Glauber dynamics of a lattice gas on the Lieb lattice

Every site of the Lieb lattice (each corner site has 4 neighbours; each edge site has 2 neighbours) has a particle (●) or none (○). A configuration's weight has a factor 1/4 per bond with both ends occupied and 3/2 per particle. At rate 1 each site is redrawn given the rest. Bound the generator's least nonzero decay rate Δ, for all large periodic systems whose sides are multiples of 6 cells.

All bounds and ranges are rounded outwards (lower limits down, upper ones up). The percentage width comes from the printed bounds.

Dobrushin's bound. A one-site difference between two coupled copies heals at rate 1. It spreads to a neighbour no faster than its influence, the total variation by which it changes that neighbour's law. So Δ ≥ 1 − Σ influence. Throughout, outside neighbours are treated as independent, even if shared or adjacent, which only adds cases. A site's law, as one neighbour (the partner) changes, with one row for each value of its odds:
other neighbours | odds ●:○ without the partner | P(●) if the partner is ●, ○ | influence (decimals rounded up)
corner site:
●●● | 3:128 | 3/515, 3/131 | 0.0171
●●○ | 3:32 | 3/131, 3/35 | 288/4585
●○○ | 3:8 | 3/35, 3/11 | 72/385
○○○ | 3:2 | 3/11, 3/5 | 18/55
edge site:
● | 3:8 | 3/35, 3/11 | 72/385
○ | 3:2 | 3/11, 3/5 | 18/55
Here weighting corner and edge sites 17:12 multiplies each term by the neighbour's weight over the site's, and 1 − max((48/17)·18/55, (17/6)·18/55) gives Δ ≥ 4/55.

Pairs. Minus the generator is a sum H of projectors hₓ = 1 − (conditional average over site x), which commute unless adjacent, so H² ≥ H + Σ{h,h′} over bonds. Also {h,h′} ≥ −c(th + h′/t) for any t > 0, with c the two sites' maximal correlation given the rest. The largest distinct values:
their odds without each other | joint weights | c²
3:2, 3:2 | [[9,24], [24,16]] | 432²/(33·40·33·40) = 324/3025
So the largest c equals the largest influence, and this gains nothing on Dobrushin.

The coefficient of h may depend on the other sites, which h leaves alone. An exact check shows {h,h′} + ah + a′h′ ≥ 0 with these a, listed by the site's odds without its partner, for partner ●, ○:
corner site: 3:128 → 0.18, 0; 3:32 → 0.24, 0.03; 3:8 → 0.34, 0.1; 3:2 → 0.44, 0.18
edge site: 3:8 → 0.36, 0.3; 3:2 → 0.43, 0.36
Over its bonds, a site's a add up, for example, to 0 + 3·0.24 = 0.72 amid ●●●○ (corner); 2·0.03 + 2·0.34 = 0.74 amid ●●○○ (corner); 3·0.1 + 0.44 = 0.74 amid ●○○○ (corner); 4·0.18 = 0.72 amid ○○○○ (corner); 2·0.36 = 0.72 amid ●● (edge); 0.3 + 0.43 = 0.73 amid ●○ (edge); 2·0.36 = 0.72 amid ○○ (edge). The largest possible sum is 0.74, so Δ ≥ 0.26.

Clusters. A semidefinite program shares the products in H² among the bonds and the connected sets of k sites, so that each set's Σb{h,h′} + Σah is ≥ 0 for every boundary. Then Δ ≥ 1 − Σa, summed over the sets that contain a site.
k | shapes | boundary cases | Δ ≥ (each a constant) | Δ ≥ (each a depends on the neighbours) | unknowns in the latter | seconds
2 | 1 | 8 | 0.0743 | 0.285 | 12 | 0.01
3 | 2 | 27 | 0.178 | 0.318 | 40 | 0.05
4 | 2 | 40 | 0.291 | 0.345 | 60 | 0.2
5 | 4 | 88 | 0.369 | 0.374 | 110 | 4
Without the positive products of non-neighbours, k = 5 gives 0.302.

Upper bound. Δ ≤ ⟨H²⟩/⟨H⟩ for any test function. Take Σεₓuₓ, with u = 1, 0 on ●, ○ and ε alternating in sign, of size 2:1 on corner and edge sites. With dₓ = hₓuₓ, the ratio is 1 + 2Σ_bonds Re(ε*ε′)⟨dd′⟩/Σ_sites |ε|²⟨d²⟩. Each average lies between its extremes over all boundary conditions of a surrounding patch:
patch | ⟨d²⟩ corner | ⟨d²⟩ edge | ⟨dd′⟩ | Δ ≤
6 sites (0.01 s) | 0.084 to 0.177 | 0.191 to 0.235 | 0.0241 to 0.0536 | 0.673
10 sites (0.01 s) | 0.085 to 0.132 | 0.206 to 0.228 | 0.0254 to 0.0469 | 0.587
14 sites (0.03 s) | 0.089 to 0.126 | 0.216 to 0.228 | 0.0261 to 0.0379 | 0.565
20 sites (1 s) | 0.095 to 0.118 | 0.221 to 0.228 | 0.0276 to 0.0344 | 0.525
Per cell, the last is 1 + (−16·0.0276)/(4·0.118 + 2·0.228). So 0.374 ≤ Δ ≤ 0.525, a width of 29% of the upper bound.